A moment hierarchy for Ni₁₂Cr₂ as a hexagonal trapezohedron

Sites 1…12 are Ni²⁺ (s = 1); sites 13, 14 are Cr³⁺ (s = 3/2). H = Σ J Sᵢ·Sⱼ over 24 bonds (model values, cm⁻¹):
J = 12 on 1–13, 2–14, 3–13, 4–14, 5–13, 6–14, 7–13, 8–14, 9–13, 10–14, 11–13, 12–14
J = 8 on 1–2, 1–12, 2–3, 3–4, 4–5, 5–6, 6–7, 7–8, 8–9, 9–10, 10–11, 11–12
It has 8,503,056 states and 24 site symmetries. Enclose its ground-state energy E₀.

Bounds are rounded outwards (lower ones down, upper ones up). Gaps and percentages come from the printed bounds.

Luttinger–Tisza. As a matrix, J + diag(μ) ⪰ 0 for μ = 32.5 on {1…12} and 52.6 on {13,14}. Then H + ½Σ μSᵢ² is a sum of squares, and E₀ ≥ −½Σ μ s(s+1) = −½(12×32.5×2 + 2×52.6×3.75) ≥ −587.25. With s² instead, unentangled states have ⟨H⟩ ≥ −313.35.

Or split H into solvable pieces and their symmetry images, and add up the minima. S(A) sums the spins on the sites A:
  8 S₁₃·S(1,3,5,7,9,11) ≥ −8×(3/2)×(6 + 1) = −84; likewise S₁₄·S(2,4,6,8,10,12)
  4 S₁·S(2,12,13) ≥ −4×1×(7/2 + 1) = −18 [12 images]
Pairs in several pieces get their full J: 2×4 = 8 on 1–2; 8 + 4 = 12 on 1–13 (and pairs equivalent by symmetry). So E₀ ≥ −2×84 − 12×18 = −384. Luttinger–Tisza's optimum would make 8 S₁₃·S(1,3,5,7,9,11) ≈ −131, below its minimum.

From above, couple spins of sizes a and b to c (a ⊗ b → c), step by step. In a coupled state Sᵢ acts as gᵢS(A) (projection theorem), with g = 1 at first. Joining A to B adds the energy K times the product S(A)·S(B), where K = Σ J gᵢgⱼ over the bonds between them:
  Align S(1,3,5,7,9,11) to 6: g = 1/6.
  Align S(2,4,6,8,10,12) to 6: g = 1/6.
  S(1,3,5,7,9,11) with S₁₃, 6 ⊗ 3/2 → 9/2: product (24.75 − 42 − 3.75)/2 = −10.5, K = 6×12×(1/6) = 12, energy −126; g scales by (42 − 10.5)/24.75 = 14/11 and −3/11.
  S(2,4,6,8,10,12) with S₁₄, 6 ⊗ 3/2 → 9/2: product (24.75 − 42 − 3.75)/2 = −10.5, K = 6×12×(1/6) = 12, energy −126; g scales by (42 − 10.5)/24.75 = 14/11 and −3/11.
  S(1,3,5,7,9,11,13) with S(2,4,6,8,10,12,14), 9/2 ⊗ 9/2 → 0: product (0 − 24.75 − 24.75)/2 = −24.75, K = 12×8×(7/33)×(7/33) = 1568/363, energy −1176/11.
So E₀ ≤ −2×126 − 1176/11 = −3948/11, with S = 0.

Matrix-product states of spin 0 keeping 10, 30, 100 and 300 multiplets (2 s) certify E₀ ≤ −366.70, −367.86, −367.904 and −367.905. From below, minimize ⟨H⟩ over moments that obey ⟨O†O⟩ ≥ 0 for O in a growing span of operators, and two commutator conditions that any ground state meets. Quadratics are Sᵢ·Sⱼ, Sᵢ×Sⱼ and the symmetric traceless tensors SᵢᵃSⱼᵇ (also with i = j). Gaps are relative to the best trial energy, −367.905:
  the identity and the 14 spins, which is Luttinger–Tisza with the best μ (9 moments, <0.1 s): E₀ ≥ −586.37, gap 59%
  + quadratics on the 24 bonds (74 moments, <0.1 s): E₀ ≥ −376.42, gap 2.3%
  + quadratics on 66 pairs within distance 2 (219 moments, 0.3 s): E₀ ≥ −368.93, gap 0.28%
  + quadratics on all 91 pairs (231 moments, 0.3 s): no gain at this precision
  + ⟨[H, Sᵢ·Sⱼ×Sₖ]⟩ = 0 (231 moments, 0.3 s): E₀ ≥ −368.85, gap 0.26%
  + ⟨[O†, [H, O]]⟩ ≥ 0 (231 moments, 0.8 s): E₀ ≥ −368.57, gap 0.18%
  + Sᵢ(Sⱼ·Sₖ) and Sᵢ·Sⱼ×Sₖ on connected sites (1300 moments, 4 s): E₀ ≥ −367.986, gap 0.022%
So −26.2848 ≤ E₀/14 ≤ −26.2789. Entanglement gains at least −313.35 + 367.905 = 54.555 cm⁻¹, and the enclosure's width, 0.081, is 0.15% of that.

The quadratics gain 217.44 in reaching −368.93. That bound falls to −382.31 (6% of the gain lost) without Sᵢ·Sⱼ, falls to −449.52 (37% of the gain lost) without Sᵢ×Sⱼ and barely changes without the tensors.

Uncertified mean ⟨Sᵢ·Sⱼ⟩ in the last relaxation (trial state in brackets), for 78 of the 91 pairs:
  distance 1: −1.26 (−1.26) on 12 pairs like 1–2, −1.71 (−1.71) on 12 pairs like 1–13
  distance 2: 0.97 (0.97) on 12 pairs like 1–3, 0.93 (0.93) on 12 pairs like 1–5, 0.93 (0.93) on 6 pairs like 1–7, 1.42 (1.42) on 12 pairs like 1–14
  distance 3: −0.98 (−0.98) on 12 pairs like 1–4
The pieces' gap of 4.4% arises as the trial state's unrounded correlations give 8 S₁₃·S(1,3,5,7,9,11) ≈ −82.3 against −84 and 4 S₁·S(2,12,13) ≈ −16.9 against −18.

With ⟨H⟩ at most the trial energy, quadratics and commutators certify that in any ground state ⟨Sᵢ·Sⱼ⟩, averaged over the 12 pairs like 1–13, is in [−1.72, −1.7], below the unentangled limit −1.5. Likewise S(S+1) ≤ 0.4, so the total spin is 0. As no loop is frustrated, Lieb–Mattis agrees.